Casimir bounds for Cr₁₂ as a truncated tetrahedron

All 12 sites are Cr³⁺ (s = 3/2). H = Σ J Sᵢ·Sⱼ over 18 bonds (model values, cm⁻¹):
J = 12 on 1–11, 1–12, 2–3, 2–4, 3–4, 5–6, 5–7, 6–7, 8–9, 8–10, 9–10, 11–12
J = 8 on 1–2, 3–9, 4–5, 6–12, 7–8, 10–11
Bound E₀, the lowest of its 1.7×10⁷ energies, by splitting H into solvable pieces.

Bounds are rounded outwards (lower ones down, upper ones up). Gaps, the slack and its shares come from the printed numbers.

If H is a sum of pieces, E₀ is at least the sum of their lowest eigenvalues. S(A) sums the spins on the sites A, so S(A)² = Σ s(s+1) + 2Σ Sᵢ·Sⱼ. Two such spins of sizes a and b, coupled to c (written a ⊗ b → c), have S(A)·S(B) = [c(c+1) − a(a+1) − b(b+1)]/2. Images are under the 24 symmetries generated by (3 4)(5 9)(6 10)(7 8)(11 12), (1 2)(3 11)(4 12)(5 6)(9 10) and (1 3 10)(2 9 11)(4 8 12)(5 7 6).

Minimizing each bond, E₀ ≥ −6×8×(3/2)×(3/2 + 1) − 12×12×(3/2)×(3/2 + 1) = −720. That would need S₁·S(2,11,12) = −3×3.75 = −11.25, below its minimum −8.25.

A star is a site with some of its neighbours. A linear program shares the couplings among stars:
  4 S₁·S(2,11,12) ≥ −4×(3/2)×(9/2 + 1) = −33 [12 images]
  2 S₁·S(11,12) ≥ −2×(3/2)×(3 + 1) = −12 [12 images]
Pairs in several pieces get their full J: 2×4 = 8 on 1–2; 2×4 + 2×2 = 12 on 1–11 (and pairs equivalent by symmetry). So E₀ ≥ −12×33 − 12×12 = −540. No weights do better: ⟨Sᵢ·Sⱼ⟩ = −2.25 on 1–2, 3–9, 4–5, 6–12, 7–8, 10–11; −3 on 1–11, 1–12, 2–3, 2–4, 3–4, 5–6, 5–7, 6–7, 8–9, 8–10, 9–10, 11–12 obeys all such inequalities at this energy. But it makes S(1,11,12)² = 11.25 + 2×(−3×3) = −6.75, below its minimum 0.75.

Adding triangles:
  6 S(1,11,12)² ≥ 6×(1/2)×(3/2) = 4.5; likewise S(2,3,4)², S(5,6,7)² and S(8,9,10)²
  8 S₁·S₂ ≥ −8×(3/2)×(3/2 + 1) = −30; likewise S₃·S₉, S₄·S₅, S₆·S₁₂, S₇·S₈ and S₁₀·S₁₁
Subtract the squares' s(s+1) terms, 72×3.75 = 270. So E₀ ≥ 4×4.5 − 6×30 − 270 = −432.

S(A)², S(B)² and S(A)·S(B) commute, so mixed pieces are solvable too, bonded or not:
  −(1/4) S(1,2)·S(3,6,9,12) + (1/5) S(1,2)² + (1/20) S(3,6,9,12)² is least at 3 ⊗ 6 → 9: −(1/4)×18 + (1/5)×12 + (1/20)×42 = 0 [12 images]
  −(9/10) S(1,5,9)·S(2,3,4) + (9/20) S(1,5,9)² + (13/40) S(2,3,4)² is least at 1/2 ⊗ 1/2 → 1: −(9/10)×(1/4) + (9/20)×(3/4) + (13/40)×(3/4) = 57/160 [4 images]
  −(2/5) S(1,11,12)·S(2,3,4) + (7/40) S(1,11,12)² + (7/40) S(2,3,4)² is least at 1/2 ⊗ 1/2 → 1: −(2/5)×(1/4) + (7/40)×(3/4) + (7/40)×(3/4) = 13/80 [6 images]
  (9/2) S₁·S(2,11,12) + (9/10) S(2,11,12)² is least at 3/2 ⊗ 7/2 → 2: (9/2)×(−27/4) + (9/10)×(63/4) = −81/5 [12 images]
Pairs in several pieces get their full J: 2×9/2 + 2×2/5 + 4×1/10 − 2/5 − 2×9/10 = 8 on 1–2; 9/5 − 2×1/4 − 2/5 − 9/10 = 0 on 1–3; 9/10 − 2×1/4 − 2/5 = 0 on 1–5; 4×1/10 − 2/5 = 0 on 1–7; 2×9/2 + 9/5 + 13/20 + 3×7/20 − 2×1/4 = 12 on 1–11 (and pairs equivalent by symmetry). Subtract the squares' s(s+1) terms, (276/5)×(15/4) = 207. So E₀ ≥ 4×57/160 + 6×13/80 − 12×81/5 − 207 = −399.

Any state's mean energy bounds E₀ from above. A collinear state with 2, 3, 5, 6, 8, 11 down frustrates 1–12, 2–3, 5–6, 9–10 and gives −8×27 − 6×18 + 4×27 = −216. In a coupled state Sᵢ acts as gᵢS(A) (projection theorem), with g = 1 at first. Joining A to B adds the energy K times the product S(A)·S(B), where K = Σ J gᵢgⱼ over the bonds between them:
  S₁ with S₁₁, 3/2 ⊗ 3/2 → 1: product (2 − 3.75 − 3.75)/2 = −2.75, K = 12, energy −33; g scales by 1/2 and 1/2.
  S₈ with S₁₀, 3/2 ⊗ 3/2 → 1: product (2 − 3.75 − 3.75)/2 = −2.75, K = 12, energy −33; g scales by 1/2 and 1/2.
  S₃ with S(8,10), 3/2 ⊗ 1 → 5/2: product (8.75 − 3.75 − 2)/2 = 1.5, K = 0, energy 0; g scales by (3.75 + 1.5)/8.75 = 3/5 and 2/5.
  S(3,8,10) with S₉, 5/2 ⊗ 3/2 → 1: product (2 − 8.75 − 3.75)/2 = −5.25, K = 8×(3/5) + 2×12×(1/5) = 9.6, energy −50.4; g scales by (8.75 − 5.25)/2 = 7/4 and −3/4.
  S(1,11) with S₆, 1 ⊗ 3/2 → 5/2: product (8.75 − 2 − 3.75)/2 = 1.5, K = 0, energy 0; g scales by (2 + 1.5)/8.75 = 2/5 and 3/5.
  S(1,6,11) with S₁₂, 5/2 ⊗ 3/2 → 1: product (2 − 8.75 − 3.75)/2 = −5.25, K = 2×12×(1/5) + 8×(3/5) = 9.6, energy −50.4; g scales by (8.75 − 5.25)/2 = 7/4 and −3/4.
  S(1,6,11,12) with S₇, 1 ⊗ 3/2 → 3/2: product (3.75 − 2 − 3.75)/2 = −1, K = 12×(21/20) = 12.6, energy −12.6; g scales by (2 − 1)/3.75 = 4/15 and 11/15.
  S₂ with S(3,8,9,10), 3/2 ⊗ 1 → 3/2: product (3.75 − 3.75 − 2)/2 = −1, K = 12×(21/20) = 12.6, energy −12.6; g scales by (3.75 − 1)/3.75 = 11/15 and 4/15.
  S(2,3,8,9,10) with S₅, 3/2 ⊗ 3/2 → 3: product (12 − 3.75 − 3.75)/2 = 2.25, K = 0, energy 0; g scales by 1/2 and 1/2.
  S(1,6,7,11,12) with S₄, 3/2 ⊗ 3/2 → 3: product (12 − 3.75 − 3.75)/2 = 2.25, K = 0, energy 0; g scales by 1/2 and 1/2.
  S(1,4,6,7,11,12) with S(2,3,5,8,9,10), 3 ⊗ 3 → 0: product (0 − 12 − 12)/2 = −12, K = 2×8×(7/150)×(11/30) + 2×12×(11/30)×(1/2) + 2×12×(7/50)×(1/2) + 8×(1/2)×(1/2) + 8×(7/150)×(7/150) = 8.3712, energy −100.4544.
So E₀ ≤ −2×33 − 2×50.4 − 2×12.6 − 100.4544 = −292.4544, with S = 0.

method | certified E₀ | relative gap to −348.35
18 bonds | ≥ −720.00 | 107%
+ 48 stars | ≥ −540.00 | 55%
+ 4 triangles | ≥ −432.00 | 24%
34 pieces as above | ≥ −399.00 | 15%
best mixed pieces found on pairs, ≤ 6 connected sites, stars or bicliques (<0.1 s) | ≥ −398.59 | 14%
SDP, ⟨O†O⟩ ≥ 0 for O linear in the spins (5 moments, <0.1 s) | ≥ −450.01 | 29%
SDP, O quadratic (117 moments, 0.2 s) | ≥ −362.79 | 4.1%
collinear | ≤ −216.00 | 38%
coupled | ≤ −292.45 | 16%
matrix-product state (80 multiplets kept, S = 0, 2 s) | ≤ −348.35 | 0

Uncertified ⟨Sᵢ·Sⱼ⟩, averaged over images, in the matrix-product state (coupled state in brackets): −2.60 (−1.62) on 1–2, −1.55 (−1.49) on 1–11. The last split's slack, −348.35 + 399 = 50.65, divides among its pieces by how far their means in that state (from unrounded correlations) exceed their minima:
piece | mean | minimum | share with images
−0.9 S(1,5,9)·S(2,3,4) + 0.45 S(1,5,9)² + 0.325 S(2,3,4)² | 4.96 | 57/160 | 36%
4.5 S₁·S(2,11,12) + 0.9 S(2,11,12)² | −14.85 | −16.2 | 32%
−0.25 S(1,2)·S(3,6,9,12) + 0.2 S(1,2)² + 0.05 S(3,6,9,12)² | 0.94 | 0 | 22%
−0.4 S(1,11,12)·S(2,3,4) + 0.175 S(1,11,12)² + 0.175 S(2,3,4)² | 0.94 | 0.1625 | 9%
Rounding makes the shares total 99%.